The saturation field of the Hubbard model with correlated hopping on the square lattice

Spin-½ electrons move on an infinite two-dimensional lattice. The bond vectors, in the lattice basis, are (1,0), (0,1). Each site has four bonds.

  H = Σ_bonds [−t T_ij + κ(X_ij + X_ji)] + Σ_sites U d_i,

with T_ij = Σ_σ (c†_iσ c_jσ + h.c.), n_i = n_i↑ + n_i↓, d_i = n_i↑ n_i↓ and X_ij = Σ_σ (c†_iσ c_jσ + h.c.) n_i,−σ. Here t = 1, κ = 0.4 and U = 4. There is n = 1 electron per site. A field adds −ω times the total Sᶻ. What is the least ω = ω_c at which the state with all spins up is a ground state?

Bounds are rounded outwards (lower ones down, upper ones up), and Lanczos's values of Δ up; a tiny safety margin can shift even round values. Percentages come from the printed bounds.

A lower bound on ω_c. The polarized state cannot hop, and is an eigenstate of H with energy 0 per site. If one flipped spin changes H by Δ, a dilute gas of them wins for ω < −Δ. Apply S⁻_i, summed over the cells R with phase exp(ik·R) at k = (π, π). Lanczos's recursion from this state has the diagonal elements 0, 4, 4, 4, 4 and squared couplings 5.76, 7.2, 5.472, 14724/2375. Two vectors give Δ = 2 − √(4 + 5.76) ≤ −1.1240, and further ones −1.4114, −1.4845 and −1.5084.
A larger basis has every configuration, up to translation, that H reaches in a few steps from a flip within one site. With 145 of them, the lowest Δ is about 0.000 at k = (0, 0), −0.391 at (0, π/2), −0.734 at (0, π), −0.415 at (π/3, π/3), −1.175 at (2π/3, 2π/3), −1.162 at (π, π/2) and −1.520 at (π, π). At k = (π, π) the proved bounds are:
steps | configurations | ω_c is at least
1 | 5 | 1.1240
2 | 13 | 1.4114
3 | 25 | 1.4876
4 | 41 | 1.5098
6 | 85 | 1.5189
9 | 181 | 1.5199
Going on to 313 configurations adds nothing at this precision.
The flip can also fall apart. A hole at k = (π, π) changes H by at most −4.0000, and a distant down electron at k = (0, 0) by at most 3.2000, so ω_c ≥ 0.8, which is no better.

An upper bound. Spread the terms of one cell of H − ωSᶻ − μ Σ n_i over equivalent places in a cluster operator h. The whole is then a positive sum of symmetric copies of h, so if all spins up is lowest in each, it is an exact ground state. The table has the least ω for which this was proved, with each type of term's total shared equally and with the shares optimized. Sites are named by position, so 10 is the site at (1,0).
row | sites | bonds | equal weights | optimized | excess over 1.5199 | seconds
(a) | 00 01 | 1 | 3.201 | 3.201 | 111% | <0.1
(b) | 00 01 10 | 2 | 3.145 | 2.688 | 77% | <0.1
(c) | 00 01 10 11 | 4 | 2.462 | 2.462 | 62% | <0.1
(d) | 00 01 02 11 | 3 | 3.445 | 2.401 | 58% | <0.1
(e) | 00 01 02 10 11 | 5 | 2.697 | 2.261 | 49% | 0.3
(f) | 01 10 11 12 21 | 4 | 3.815 | 2.209 | 45% | 0.1
(g) | 00 01 02 10 11 12 | 7 | 2.408 | 2.146 | 41% | 0.5
(h) | 01 02 10 11 12 21 | 6 | 3.027 | 2.109 | 39% | 0.7
(i) | 00 01 02 10 11 12 21 | 8 | 2.697 | 2.032 | 34% | 3

Row (a), with sites numbered from 1 as listed, has bonds 12. At ω = 3.21 and μ = 4.796, take
  h = −2 T_12 + 1.6(X_12 + X_21)/2 + 4(d_1 + d_2)/2 − 4.796(n_1 + n_2)/2 − 3.21(Sᶻ_1 + Sᶻ_2)/2.
All spins up has −6.401. With Sᶻ lower by ½, 1, 3/2, … the lowest levels exceed that by about 0.005, 0.005, 1.61, 3.21. So ω_c ≤ 3.21. The table's 3.201 has a separate certificate, not shown, with less rounded coefficients.

Row (b) has bonds 12 13. At ω = 2.69 and μ = 3.222, take
  h = −2(T_12 + T_13)/2 + 0.339(X_12 + X_13)/2 + 1.261(X_21 + X_31)/2 + 2.943 d_1 + 1.057(d_2 + d_3)/2 − 1.596 n_1 − 1.626(n_2 + n_3)/2 − 1.345 Sᶻ_1 − 1.345(Sᶻ_2 + Sᶻ_3)/2.
All spins up has −4.567. The levels exceed that by about 0.01, 0.001, 0.19, 0.59, 1.96, 2.69. So ω_c ≤ 2.69. The table's 2.688 has a separate certificate.

Row (g) has bonds 12 14 23 25 36 45 56. At ω = 2.15 and μ = 3.603, take
  h = −1.433(T_12 + T_23 + T_45 + T_56)/4 − 0.166(T_14 + T_36)/2 − 0.401 T_25 + 0.694(X_12 + X_32 + X_45 + X_65)/4 + 0.168(X_14 + X_36 + X_41 + X_63)/4 + 0.695(X_21 + X_23 + X_54 + X_56)/4 + 0.043(X_25 + X_52)/2 + 0.977(d_1 + d_3 + d_4 + d_6)/4 + 3.023(d_2 + d_5)/2 − 1.351(n_1 + n_3 + n_4 + n_6)/4 − 2.252(n_2 + n_5)/2 − 0.804(Sᶻ_1 + Sᶻ_3 + Sᶻ_4 + Sᶻ_6)/4 − 1.346(Sᶻ_2 + Sᶻ_5)/2.
All spins up has −4.678. The levels exceed that by about 0.006, 0.0008, 0.02, 0.03, 0.08, 0.19, 0.34, 0.50, 0.83, 1.02, 1.84, 2.15. So ω_c ≤ 2.15. The table's 2.146 has a separate certificate.

Row (h) has bonds 12 14 25 34 45 46. At ω = 2.12 and μ = 3.666, take
  h = −0.081(T_12 + T_25)/2 − 0.927(T_14 + T_45)/2 − 0.992(T_34 + T_46)/2 − 0.012(X_12 + X_52)/2 + 0.101(X_14 + X_54)/2 + 0.008(X_21 + X_25)/2 + 0.299(X_34 + X_64)/2 + 0.531(X_41 + X_45)/2 + 0.673(X_43 + X_46)/2 + 1.008(d_1 + d_5)/2 − 0.046 d_2 + 0.573(d_3 + d_6)/2 + 2.465 d_4 − 0.669(n_1 + n_5)/2 + 0.024 n_2 − 0.647(n_3 + n_6)/2 − 2.374 n_4 − 0.617(Sᶻ_1 + Sᶻ_5)/2 − 0.076 Sᶻ_2 − 0.445(Sᶻ_3 + Sᶻ_6)/2 − 0.982 Sᶻ_4.
All spins up has −4.726. The levels exceed that by about 0.0004, 0.002, 0.02, 0.07, 0.14, 0.26, 0.38, 0.50, 0.64, 0.76, 1.63, 2.12. So ω_c ≤ 2.12. The table's 2.109 has a separate certificate.

Row (i) is best, and equal weights reach only 2.408. Result: 1.5199 ≤ ω_c ≤ 2.032. So no larger complex can lie more than 0.5121 per flip below the best of the trial states. The upper bound comes from row (i), by a separate certificate that is not shown.